Eleven strictly correlated electrons in a super-Gaussian dot with a Gaussian core

In the continuous plane, eleven electrons have a density ρ that is the sum of a part ∝ exp(−r²), holding 1, and a part ∝ exp(−r³/125), holding 10. Pairs at distance d repel with w = 1/d. V is the least mean repulsion of any plan, a joint distribution of the 11 positions with density ρ.

Bounds on V are rounded outwards (lower ones down, upper ones up), and percentages come from the printed numbers unless stated otherwise.

A first bound uses only ∫r²ρ ≈ 1·1 + 10·16.5 = 166. As Σ_{i<j} d² = 11Σ|r_i|² − |Σr_i|², the mean d² of the 55 pairs is at most (1/5)·166 = 33.2, and since w is falling and convex in d², V is at least 55 times w at that d²: V ≥ 9.5.

Upper bounds. The mean number N(r) within r is 1, 2, … at r = 0.954, 1.57, 2.16, 2.68, 3.15, 3.61, 4.07, 4.57, 5.16, 5.96. Cut ρ into 2200 thin annuli of equal weight, deal them into 200 equally likely configurations, optimize each one's angles and rotate it at random. Placing electrons at N(r) = t, 1 + t, 2 + t, … for 0 < t < 1 gives V ≤ 12.6990, the zigzag t, 2 − t, 2 + t, 4 − t, 4 + t, … gives 12.6437, and annealing the deal gives 12.6293 (6 s).

Lower bounds. Suppose w ≥ g = u(r) + u(r′) + Σ_{l≤L} K_l(r, r′) cos lθ at all radii and mutual angles θ, where each kernel K_l is positive semidefinite. Summed over all pairs and self-pairs, its term is a sum of squared multipole moments, which average at least those of ρ (zero for l > 0). So V ≥ 10∫ρu + ½∬ρρK₀ − ½Σ∫ρK_l(r, r). A semidefinite program finds g in 20 radial splines, and interval arithmetic checks it everywhere, lowering it slightly where needed. Gaps to the best plan are relative to its repulsion:
L | unknowns | V ≥ | gap | time | g at r = r′ = 3.4
0 | 210 | 9.3886 | 26% | 4 s | 0.147
1 | 420 | 11.6320 | 7.9% | 8 s | 0.207 + 0.084 cos θ
2 | 630 | 12.3174 | 2.5% | 9 s | 0.240 + 0.132 cos θ + 0.038 cos 2θ
3 | 840 | 12.5442 | 0.67% | 10 s | 0.262 + 0.164 cos θ + 0.062 cos 2θ + 0.019 cos 3θ
4 | 1050 | 12.6075 | 0.17% | 11 s | 0.275 + 0.184 cos θ + 0.078 cos 2θ + 0.030 cos 3θ + 0.008 cos 4θ
6 | 1470 | 12.6177 | 0.092% | 18 s | 0.280 + 0.192 cos θ + 0.085 cos 2θ + 0.035 cos 3θ + 0.012 cos 4θ + 0.003 cos 5θ
8 | 1890 | 12.6182 | 0.088% | 23 s | 0.280 + 0.192 cos θ + 0.084 cos 2θ + 0.035 cos 3θ + 0.012 cos 4θ + 0.003 cos 5θ
Terms of g under 0.0005 in size are left out.

So 12.6182 ≤ V ≤ 12.6293. What follows is uncertified. In the best plan, multipole fluctuations account for 11% of the unrounded gap (l = 0), 11% (l = 1), 5% (l = 2), 4% (l = 3), 4% (l = 4), 4% (l = 5) and 2% (l = 6). The rest is any other l, w − g on the plan's pairs, and discretization.

The bound's derivative approximates the Kantorovich potential v = δV/δρ; a trap −v would balance the repulsion. The last three columns are averages over the best plan, for an electron at r and for the count within r:
r | N(r) | ρ | v − v(7.3) | r² × outward force | distance to nearest neighbour | count's variance
0.38 | 0.20 | 0.42 | 2.33 | 0.03 | 2.0 | 0.16
0.7 | 0.60 | 0.34 | 2.25 | 0.16 | 1.8 | 0.24
1.4 | 1.72 | 0.18 | 1.98 | 0.85 | 1.9 | 0.34
2 | 2.71 | 0.14 | 1.72 | 1.73 | 2.2 | 0.27
2.6 | 3.83 | 0.12 | 1.47 | 2.82 | 2.4 | 0.56
3.1 | 4.88 | 0.11 | 1.26 | 3.90 | 2.6 | 1.22
3.6 | 5.98 | 0.097 | 1.06 | 5.13 | 2.8 | 0.23
4.1 | 7.05 | 0.081 | 0.865 | 6.23 | 3.1 | 0.82
4.7 | 8.23 | 0.061 | 0.654 | 7.35 | 3.2 | 0.57
5.4 | 9.35 | 0.040 | 0.437 | 8.33 | 3.5 | 0.42
6.4 | 10.37 | 0.017 | 0.182 | 9.25 | 4.2 | 0.26
7.3 | 10.79 | 0.0063 | 0 | 9.81 | 4.6 | 0.16

How closely the rounded series for g follow w at r = r′ = 3.4 (rounded and not yet lowered, they can slightly exceed it):
θ | w | L = 1 | L = 2 | L = 4 | L = 8
15° | 1.127 | 0.288 | 0.400 | 0.545 | 0.570
30° | 0.568 | 0.280 | 0.373 | 0.469 | 0.480
45° | 0.384 | 0.266 | 0.333 | 0.376 | 0.377
60° | 0.294 | 0.249 | 0.287 | 0.294 | 0.295
75° | 0.242 | 0.229 | 0.241 | 0.238 | 0.241
90° | 0.208 | 0.207 | 0.202 | 0.205 | 0.208
105° | 0.185 | 0.185 | 0.173 | 0.185 | 0.185
120° | 0.170 | 0.165 | 0.155 | 0.170 | 0.170
150° | 0.152 | 0.134 | 0.145 | 0.151 | 0.152
180° | 0.147 | 0.123 | 0.146 | 0.147 | 0.146

Each program's dual is a relaxed pair distribution. In any plan 11 + 2⟨Σ_{i<j} cos lθ⟩ is a mean square, but these distributions need to keep it nonnegative only for l ≤ L:
l | L = 1 | L = 2 | L = 4 | L = 8 | plan
1 | 0.2 | 0.2 | 0.4 | 0.4 | 0.5
2 | −91 | 1.4 | 0.5 | 0.5 | 0.6
3 | 37 | −79 | 2.7 | 2.1 | 2.4
4 | 101 | 45 | 8 | 9 | 9
5 | −28 | 16 | −25 | 1.9 | 1.9
6 | −58 | 74 | 51 | 15 | 13

Some of the plan's configurations, as radii and angles from the outermost, with their repulsion before rounding:
5.9 at 0°, 5.7 at 82°, 5.0 at 284°, 4.8 at 154°, 4.5 at 219°, 2.8 at 39°, 2.5 at 332°, 2.4 at 107°, 1.9 at 260°, 1.8 at 181°, 0.27 at 31°: repulsion 12.6
6.3 at 0°, 5.7 at 85°, 5.3 at 276°, 4.3 at 152°, 4.2 at 211°, 2.9 at 35°, 2.9 at 327°, 2.3 at 101°, 2.0 at 261°, 1.4 at 179°, 0.48 at 7°: repulsion 12.6
6.6 at 0°, 6.0 at 91°, 5.1 at 274°, 4.1 at 156°, 4.0 at 213°, 3.2 at 38°, 3.0 at 330°, 2.4 at 101°, 1.9 at 265°, 1.2 at 177°, 0.63 at 14°: repulsion 12.5
7.9 at 0°, 4.8 at 133°, 4.8 at 228°, 3.7 at 279°, 3.7 at 82°, 3.3 at 180°, 3.3 at 31°, 3.2 at 330°, 1.3 at 124°, 1.3 at 237°, 0.77 at 1°: repulsion 12.7
7.0 at 0°, 4.8 at 151°, 4.7 at 206°, 3.9 at 306°, 3.9 at 53°, 3.5 at 254°, 3.4 at 105°, 2.5 at 359°, 1.7 at 178°, 0.94 at 281°, 0.89 at 75°: repulsion 12.8